Testing six moments of three qubits

X, Y, Z are Pauli matrices. Does any state have these means?
  (a) ⟨X₃⟩ = −0.4, ⟨X₁Z₂⟩ = 0.3, ⟨Z₁Z₃⟩ = 0.1, ⟨X₁Z₂X₃⟩ = −0.8, ⟨Y₁Z₂Y₃⟩ = 0.1, ⟨Z₁Z₂X₃⟩ = −0.8
  (b) ⟨X₃⟩ = 0.9, ⟨X₁Z₂⟩ = 0.8, ⟨Z₁Z₃⟩ = −0.7, ⟨X₁Z₂X₃⟩ = 0.6, ⟨Y₁Z₂Y₃⟩ = 0, ⟨Z₁Z₂X₃⟩ = 0.2
  (c) ⟨X₃⟩ = −0.4, ⟨X₁Z₂⟩ = −0.1, ⟨Z₁Z₃⟩ = 0.7, ⟨X₁Z₂X₃⟩ = 0.3, ⟨Y₁Z₂Y₃⟩ = −0.5, ⟨Z₁Z₂X₃⟩ = 0.4
  (d) ⟨X₃⟩ = 0.7, ⟨X₁Z₂⟩ = −0.3, ⟨Z₁Z₃⟩ = 0.4, ⟨X₁Z₂X₃⟩ = −0.5, ⟨Y₁Z₂Y₃⟩ = 0.9, ⟨Z₁Z₂X₃⟩ = −0.7

(a) For A = x₁·iY₁ + x₂·Z₁Z₂ + x₃·X₃ + x₄·iY₁X₃ + x₅·Z₂Z₃ with real x, every state has ⟨A†A⟩ = xᵀMx ≥ 0. Here Mᵢⱼ is the real part of ⟨Oᵢ†Oⱼ⟩, for the operators O in A:
  M₁₁ = 1; M₁₂ = ⟨X₁Z₂⟩; M₁₃ = 0; M₁₄ = ⟨X₃⟩; M₁₅ = 0
  M₂₂ = 1; M₂₃ = ⟨Z₁Z₂X₃⟩; M₂₄ = ⟨X₁Z₂X₃⟩; M₂₅ = ⟨Z₁Z₃⟩
  M₃₃ = 1; M₃₄ = 0; M₃₅ = 0
  M₄₄ = 1; M₄₅ = −⟨Y₁Z₂Y₃⟩
  M₅₅ = 1
With the given numbers, M = [[1, 0.3, 0, −0.4, 0], [0.3, 1, −0.8, −0.8, 0.1], [0, −0.8, 1, 0, 0], [−0.4, −0.8, 0, 1, −0.1], [0, 0.1, 0, −0.1, 1]]. No principal 2 × 2 minor is negative. Completing squares,
  10xᵀMx = (2/5)(−4x₂ + 5x₃)² + (1/10)(10x₁ + 3x₂ − 4x₄)² + (1/10)(x₂ − x₄ + 10x₅)² + (1/260)(26x₂ − 67x₄)² − (2331/260)x₄².

The squared forms are independent, so a negative coefficient makes xᵀMx negative for some x, and no state has these means. For example, A = Z₁Z₂ + X₃ + iY₁X₃ demands 3 + 2⟨Z₁Z₂X₃⟩ + 2⟨X₁Z₂X₃⟩ ≥ 0, but 3 + 2·(−0.8) + 2·(−0.8) = −0.2.

(b) With the given numbers, M = [[1, 0.8, 0, 0.9, 0], [0.8, 1, 0.2, 0.6, −0.7], [0, 0.2, 1, 0, 0], [0.9, 0.6, 0, 1, 0], [0, −0.7, 0, 0, 1]]. Completing squares,
  10xᵀMx = (2/5)(x₂ + 5x₃)² + (1/10)(−7x₂ + 10x₅)² + (1/10)(10x₁ + 8x₂ + 9x₄)² + (1/190)(−12x₂ + 19x₄)² − (467/190)x₂².

No state has these means: A = 2iY₁ − 2Z₁Z₂ − Z₂Z₃ demands 9 − 8⟨X₁Z₂⟩ + 4⟨Z₁Z₃⟩ ≥ 0, but 9 − 8·0.8 + 4·(−0.7) = −0.2.

(c) With the given numbers, M = [[1, −0.1, 0, −0.4, 0], [−0.1, 1, 0.4, 0.3, 0.7], [0, 0.4, 1, 0, 0], [−0.4, 0.3, 0, 1, 0.5], [0, 0.7, 0, 0.5, 1]]. Completing squares,
  10xᵀMx = (2/5)(2x₂ + 5x₃)² + (1/10)(10x₁ − x₂ − 4x₄)² + (1/10)(7x₂ + 5x₄ + 10x₅)² + (1/340)(34x₂ − 9x₄)² + (385/68)x₄².

No square has a negative coefficient, which proves nothing by itself. But the means are those of |↑↑↑⟩ − |↑↓↓⟩ − |↓↑↑⟩ + 4|↓↑↓⟩ − |↓↓↑⟩ (with Z = 1 on ↑), of squared norm 20.

(d) With the given numbers, M = [[1, −0.3, 0, 0.7, 0], [−0.3, 1, −0.7, −0.5, 0.4], [0, −0.7, 1, 0, 0], [0.7, −0.5, 0, 1, −0.9], [0, 0.4, 0, −0.9, 1]]. Completing squares,
  10xᵀMx = (1/10)(−7x₂ + 10x₃)² + (1/10)(10x₁ − 3x₂ + 7x₄)² + (1/10)(4x₂ − 9x₄ + 10x₅)² + (1/260)(26x₂ + 7x₄)² − (829/260)x₄².

No state has these means: A = iY₁ − iY₁X₃ − Z₂Z₃ demands 3 − 2⟨X₃⟩ − 2⟨Y₁Z₂Y₃⟩ ≥ 0, but 3 − 2·0.7 − 2·0.9 = −0.2.